Lower bounds from smaller clusters, for t d p μ⁻ μ⁻

Five point charges move in continuous three-dimensional space, with H = Σ pᵢ²/2mᵢ + Σᵢ<ⱼ qᵢqⱼ/rᵢⱼ and ħ = 1. Particles 1 to 5 are t, d, p, μ⁻, μ⁻, with charges +1, +1, +1, −1, −1 and masses 26.58, 17.75, 8.88, 1, 1 in muon masses, so that energies are in muonic hartree. Only Coulomb forces act, and nothing decays. E is the bottom of the spectrum, at zero total momentum, with identical particles symmetric in space. Labels such as 14 name groups of particles. Bound E by splitting H.

Bounds are rounded outwards (lower ones down, upper ones up). Gaps, and percentages of them, come from the printed numbers.

If H is split into pieces, E is at least the sum of their ground energies. An attraction −g/r with kinetic energy νk²/2, where the momentum k is conjugate to the separation, has the ground energy −g²/(2ν). An isolated pair has ν = 1/mᵢ + 1/mⱼ:
attracting pairs | g | ν | energy alone
14, 15 | 1 | 1/26.58 + 1 | −0.4819
24, 25 | 1 | 1/17.75 + 1 | −0.4733
34, 35 | 1 | 1/8.88 + 1 | −0.4494

Drop the repulsions (12, 13, 23, 45) and divide each particle's kinetic energy equally among its attractions. Rounded down, the pairs get ν₁₄ = ν₁₅ = 0.3521; ν₂₄ = ν₂₅ = 0.3615; ν₃₄ = ν₃₅ = 0.3896, so E ≥ −½[2 × 1/0.3521 + 2 × 1/0.3615 + 2 × 1/0.3896] ≥ −8.1731. Tuning the shares was found to gain under 1%.

At zero total momentum p₁ can be eliminated, and any combination Σcₙpₙ with cⱼ − cᵢ = 1 (and c₁ = 0) is conjugate to the separation of i and j. A semidefinite program picks
k₁₄ = 0.208p₂ + 0.228p₃ + p₄ + 0.143p₅, ν₁₄ = 0.484
k₁₅ = 0.208p₂ + 0.228p₃ + 0.143p₄ + p₅, ν₁₅ = 0.484
k₂₄ = −0.23p₂ + 0.027p₃ + 0.77p₄ − 0.063p₅, ν₂₄ = 0.491
k₂₅ = −0.23p₂ + 0.027p₃ − 0.063p₄ + 0.77p₅, ν₂₅ = 0.491
k₃₄ = 0.007p₂ − 0.311p₃ + 0.689p₄ − 0.075p₅, ν₃₄ = 0.512
k₃₅ = 0.007p₂ − 0.311p₃ − 0.075p₄ + 0.689p₅, ν₃₅ = 0.512
To three decimals, Σνk² is 0.094p₂² + 0.15p₃² + 1.033p₄² + 1.033p₅² + 0.075p₂·p₃ + 0.075p₂·p₄ + 0.075p₂·p₅ + 0.075p₃·p₄ + 0.075p₃·p₅ + 0.076p₄·p₅, and twice the kinetic energy is 0.094p₂² + 0.15p₃² + 1.038p₄² + 1.038p₅² + 0.075p₂·p₃ + 0.075p₂·p₄ + 0.075p₂·p₅ + 0.075p₃·p₄ + 0.075p₃·p₅ + 0.075p₄·p₅. Unrounded, the latter minus the former is positive semidefinite. So E ≥ −½[2 × 1/0.484 + 2 × 1/0.491 + 2 × 1/0.512] ≥ −6.0560.

A triple can also keep part of a repulsion. Each takes a positive part of the kinetic form, which fixes its three ν (rounded here, with their shares of the isolated values; the rest of each is spent in triples that lack that pair). Its energy is at least inf (hφ)/φ for its Hamiltonian h and any φ > 0 (Barta). Here log φ is a polynomial of 255 terms in compactified distances, and Bernstein expansions verify the infimum. With optimized shares:
145: potential −0.2/r₁₄ − 0.2/r₁₅ + 0.34/r₄₅, with ν₁₄ = 0.1259 (12%), ν₁₅ = 0.1259 (12%), ν₄₅ < 0.0001. Its pair 14 alone would have −0.1589, and the triple is above −0.15904.
245: potential −0.19/r₂₄ − 0.19/r₂₅ + 0.33/r₄₅, with ν₂₄ = 0.1264 (12%), ν₂₅ = 0.1264 (12%), ν₄₅ < 0.0001. Its pair 24 alone would have −0.1428, and the triple is above −0.14297.
345: potential −0.16/r₃₄ − 0.16/r₃₅ + 0.33/r₄₅, with ν₃₄ = 0.1216 (11%), ν₃₅ = 0.1216 (11%), ν₄₅ < 0.0001. Its pair 34 alone would have −0.1053, and the triple is above −0.10540.
124 (and likewise 125): potential −0.41/r₁₄ − 0.41/r₂₄ + 0.5/r₁₂, with ν₁₄ = 0.3303 (32%), ν₂₄ = 0.3322 (31%), ν₁₂ < 0.0001. Its pair 14 alone would have −0.2545, and the triple is above −0.25745.
134 (and likewise 135): potential −0.39/r₁₄ − 0.42/r₃₄ + 0.5/r₁₃, with ν₁₄ = 0.3075 (30%), ν₃₄ = 0.3566 (32%), ν₁₃ = 0.0018 (1.2%). Its pair 14 alone would have −0.2473, and the triple is above −0.24909.
234 (and likewise 235): potential −0.4/r₂₄ − 0.42/r₃₄ + 0.5/r₂₃, with ν₂₄ = 0.3204 (30%), ν₃₄ = 0.3533 (32%), ν₂₃ = 0.0018 (1.1%). Its pair 34 alone would have −0.2496, and the triple is above −0.25179.
So E ≥ −0.15904 − 0.14297 − 0.10540 − 2 × 0.25745 − 2 × 0.24909 − 2 × 0.25179 ≥ −1.9241.

From above, 300 correlated Gaussians give E ≤ −1.1245, in ball arithmetic. Relative to that energy:
pieces | E ≥ | gap | seconds
pairs, equal shares | −8.1731 | 627% | –
pairs, mixed momenta | −6.0560 | 439% | 0.04
triples | −1.9241 | 71% | 140
Thus −1.9241 ≤ E ≤ −1.1245, from the row for triples. Triples close 84% of the gap that pairs leave.

The rest is uncertified. The triples' own trial energies add up to −1.9101, so up to about 1.8% of their gap comes from bounding them, and the rest from the splitting. With the repulsions dropped, the best triples would give about −5.77. In the Gaussian state the repulsion is 0.490 (12), 0.436 (13), 0.420 (23) and 0.492 (45), or 37% of the pairs' gap of 4.9315. Each triple's mean in that state exceeds its bound. The last column is the loss, relative to |E|, of the best splitting without that triple and its copies.
triple | mean | excess, over all copies | loss without it
145 | −0.03903 | 0.12001 | 7.6%
245 | −0.02779 | 0.11518 | 7.1%
345 | 0.01738 | 0.12278 | 5.7%
124 (×2) | −0.18434 | 0.14622 | 48%
134 (×2) | −0.17484 | 0.14850 | 40%
234 (×2) | −0.17838 | 0.14682 | 38%

The relaxations' optimal ⟨1/r⟩, beside the Gaussian state's:
pairs | coupling | pairs' optimum | triples' optimum | Gaussians
12 | +1 | dropped | 0.25 | 0.490
13 | +1 | dropped | 0.18 | 0.436
14, 15 | −1 | 2.07 | 0.79 | 0.725
23 | +1 | dropped | 0.16 | 0.420
24, 25 | −1 | 2.04 | 0.76 | 0.700
34, 35 | −1 | 1.95 | 0.66 | 0.618
45 | +1 | dropped | under 0.004 | 0.492